Testing whether energies add for a cosh-type well on the line

A particle on the line has H = −d²/dx² + V with V = (1/2) cosh⁴x − 10 sech²x (ħ²/2m = 1). E₀ is its lowest energy. The ground state has no node, so work among even states. Put y = sech²x ∈ (0, 1], so that y′ = −2y tanh x, tanh²x = 1 − y and V = 1/(2y²) − 10y. Let e₁ and e₂ be the corresponding energies with V replaced by V₁ = 1/(2y²) and by V₂ = −10y. Prove or refute the claim E₀ ≥ e₁ + e₂.

Bounds are rounded outwards (lower ones down, upper ones up). Percentages and bounds on e₁ + e₂ come from the rounded numbers as printed.

Adding the two Hamiltonians counts the kinetic energy twice, so the claim is not automatic. For real W(x), integrating ‖ψ′ + Wψ‖² by parts gives H = A†A + U, with A = d/dx + W and U = V + W′ − W². As A†A ≥ 0, H ≥ inf U, and a number lies under U if the difference can be written with no negative term.

For V₁. With W = (a/y + b) tanh x, U = (1/2 − a²)/y² + (a² − 2ab + 2a)/y + 2ab − b² − a + (b² + b)y, and inf U is largest near a = 0.707 and b = 0.775. For W = (2/(3y) + 5/6) tanh x,
  W′ = 4/(3y) − 2/3 + 5y/6 and W² = 4/(9y²) + 2/(3y) − 5/12 − 25y/36
  U = 1/(18y²) + 2/(3y) − 1/4 + 55y/36
  y²(U − 37/20) = 1/18 + 2y/3 − 21y²/10 + 55y³/36 = (55/36)y(y − 189/275)² + (1/18 − 907y/16500) ≥ 0
so e₁ ≥ 37/20 = 1.85.

For V₂. With W = a tanh x, U = −a² + (a² + a − 10)y, and inf U is largest near a = 2.70. For W = (27/10) tanh x,
  W′ = 27y/10 and W² = 729/100 − 729y/100
  U = −729/100 − y/100
  U + 73/10 = 1/100 − y/100 = (1/100)(1 − y) ≥ 0
so e₂ ≥ −73/10 = −7.3.

For V. The state ψ = (sech x)^a has ⟨yⁿ⁺¹⟩/⟨yⁿ⟩ = 2(a + n)/(2a + 2n + 1), and kinetic energy a²/(2a + 1). So ⟨H⟩ = a²/(2a + 1) + (2a − 1)(2a − 3)/(8(a − 1)(a − 2)) − 20a/(2a + 1), which has a minimum near a = 3.52, and a = 7/2 gives E₀ ≤ 49/32 + 4/5 − 35/4 = −1027/160 < −6.41.

So E₀ ≤ −6.41 < −5.45 ≤ e₁ + e₂, and the claim is false. Numerically (uncertified) e₁ ≈ 2.008, e₂ ≈ −7.298 and E₀ ≈ −6.450, so the sum is off by 38% of the zero-point energy (3.05).